Ground-space overlaps and the gap of a 4-state chain with a matrix-product ground state

On an infinite chain with the states |0⟩, |1⟩, |2⟩, |3⟩, Ω has amplitudes ⋯A(s₁)A(s₂)⋯, where
A(0) = [[0,1], [1,1]]
A(1) = [[0,1], [1,−1]]
A(2) = [[1,1], [1,−1]]
A(3) = [[1,0], [−1,1]]
In H = Σhᵢ, each h projects 2 adjacent sites on the kernel of their density matrix in Ω. Bound the bulk gap Δ.

All bounds are rounded outwards (lower ones down, upper ones up). Percentages come from the printed bounds.

The entries of A(s₁)A(s₂) give the 2-site states that occur in Ω:
(1,1): |00⟩ + |01⟩ + |02⟩ − |03⟩ + |10⟩ + |11⟩ + |12⟩ − |13⟩ + |20⟩ + |21⟩ + 2|22⟩ + |32⟩ + |33⟩
(1,2): |00⟩ − |01⟩ − |02⟩ + |03⟩ + |10⟩ − |11⟩ − |12⟩ + |13⟩ + 2|20⟩ + |23⟩ + |30⟩ + |31⟩ + |32⟩
(2,1): |00⟩ + |01⟩ + 2|02⟩ − |10⟩ − |11⟩ + 2|13⟩ − |20⟩ − |21⟩ + 2|23⟩ + |30⟩ + |31⟩ − 2|33⟩
(2,2): 2|00⟩ + |03⟩ + 2|11⟩ + 2|12⟩ − |13⟩ + 2|21⟩ + 2|22⟩ − |23⟩ − 2|31⟩ − 2|32⟩ + |33⟩
They span 4 of 16 dimensions. Products of length 1 span all 2×2 matrices and 2 sites have exactly 4 zero-energy states. So on any longer stretch those differ only by their end indices, and Ω is the infinite chain's only one.

Lower bounds. Let εₘ be the least nonzero level of m consecutive terms with open ends. Terms more than 1 apart commute, so their products are ≥ 0, and ‖h‖ ≤ 1. Squaring the block and adding its translates, as Knabe did, then gives Δ ≥ (mεₘ − 1)/(m − 1), which no length below makes positive. A semidefinite program also finds a γ for which H² − γH splits into positive m-term pieces and positive distant products, so Δ ≥ γ.
m | largest matrix | εₘ ≥ | unknowns in the program | γ | seconds
2 | 64 | 0.1906 | 78 | fails (≈ −0.082) | 0.03
3 | 256 | 0.1944 | 1830 | 0.111 | 5
4 | 1024 | 0.1669 | – | not run | 1

The transfer map E(X) = ΣA(s)XA(s)ᵀ is [[2,1,1,3], [0,0,3,−1], [0,3,0,−1], [4,−2,−2,4]] on X₁₁,X₁₂,X₂₁,X₂₂. From (x + 3)(x − 7)(x² − 2x − 4) = 0 its top eigenvalue is λ = 7, with left eigenvector L = [[8,−3], [−3,10]] and right R = [[2,−1], [−1,4]]. The next in modulus is 3.24, so the correlation length is 1.30.

Inner products of n-site ground states are entries of Eⁿ:
E²: [[16,−1,−1,16], [−4,11,2,−7], [−4,2,11,−7], [24,−10,−10,32]]
E³: [[96,−19,−19,114], [−36,16,43,−53], [−36,43,16,−53], [176,−70,−70,220]]
E⁴: [[648,−189,−189,782], [−284,199,118,−379], [−284,118,199,−379], [1232,−474,−474,1548]]
E⁵: [[4424,−1483,−1483,5450], [−2084,828,1071,−2685], [−2084,1071,828,−2685], [8656,−3286,−3286,10836]]
They fix δ = ‖G_XY G_YZ − G_XYZ‖, where G projects on the zero-energy states of adjacent stretches X, Y, Z. Following Fannes, Nachtergaele and Werner, cover the chain by blocks XY of m terms, s = |X| = |Z| sites apart. Each is at least εₘ(1 − G), and those projectors add up to an operator with gap at least 1 − 2δ. Averaging over the s placements gives Δ ≥ (s/m)εₘ(1 − 2δ):
2+1+2 sites: δ ≤ 0.713, no bound
2+2+2 sites: δ ≤ 0.325, Δ ≥ (2/3)·0.1944·0.35 ≥ 0.0453
3+2+3 sites: δ ≤ 0.292, Δ ≥ (3/4)·0.1669·0.416 ≥ 0.0520
Nachtergaele's martingale method instead sorts an excitation by the leftmost site Z at which it leaves the ground space. If YZ has n sites and m terms, X is infinite and δ√n < 1, then Δ ≥ εₘ(1 − δ√n)²/m:
∞+2+1 sites: δ ≤ 0.276, δ√3 ≤ 0.479, Δ ≥ 0.1906·0.521²/2 ≥ 0.0258
∞+3+1 sites: δ ≤ 0.138, δ√4 ≤ 0.276, Δ ≥ 0.1944·0.724²/3 ≥ 0.0339
∞+4+1 sites: δ ≤ 0.0651, δ√5 ≤ 0.146, Δ ≥ 0.1669·0.854²/4 ≥ 0.0304

One site has density matrix [[54,18,7,−6], [18,142,125,−112], [7,125,124,−87], [−6,−112,−87,114]]/434. A single mode Σₓe^(ikx)(Oₓ − ⟨O⟩)Ω is orthogonal to Ω, so Δ is at most its energy f/S, where f and S are the Fourier sums over all x of ⟨O₀†HOₓ⟩ and of the connected Cₓ = ⟨O₀†Oₓ⟩. Cₓ and S come from unrounded values. The 9 best distinct bounds from the |s⟩⟨t|, with k the best multiple of π/2 or π/3 for each O:
O | ⟨O⟩ | C₀, C₁, C₂ | f | k | S | Δ ≤
|0⟩⟨0| | 27/217 | 0.109, 0.0273, 0.0113 | 0.117 + 0.0218 cos k | 0 | 0.206 | 0.674
|0⟩⟨1| | 9/217 | 0.325, −78/6727, 0.00872 | 0.333 + 0.0389 cos k | π | 0.382 | 0.770
|0⟩⟨2| | 1/62 | 0.285, −0.0289, 0.0147 | 0.284 + 0.00486 cos k | π | 687/1736 | 0.706
|0⟩⟨3| | −3/217 | 0.262, 0.00870, −0.00292 | 0.2767 + 0.04555 cos k | π | 0.2442 | 0.947
|1⟩⟨0| | 9/217 | 0.123, −78/6727, 0.00872 | 0.186 + 0.00224 cos k | π | 0.179 | 1.03
|2⟩⟨0| | 1/62 | 0.124, −0.0289, 0.0147 | 0.1516 − 0.02107 cos k | π | 407/1736 | 0.737
|2⟩⟨3| | −87/434 | 0.222, 0.0161, 0.00844 | 0.313 + 0.0177 cos k | 0 | 0.284 | 1.17
|3⟩⟨1| | −8/31 | 0.261, 0.0213, 0.00619 | 0.343 + 0.0382 cos k | 0 | 0.331 | 1.16
|3⟩⟨2| | −87/434 | 0.246, 0.0161, 0.00844 | 0.324 + 0.0234 cos k | 0 | 0.307 | 1.14
Optimizing a plane wave of one tensor that replaces the A's on 1, 2, 3, 4 sites (12, 48, 192, 768 parameters, 4 s) gives Δ ≤ 0.174, 0.168, 0.166, 0.166 at k = 0.

So 0.111 ≤ Δ ≤ 0.166, a width of 33% of the upper bound. Overlapping blocks reach 31% of the upper bound, and the martingale method 20%.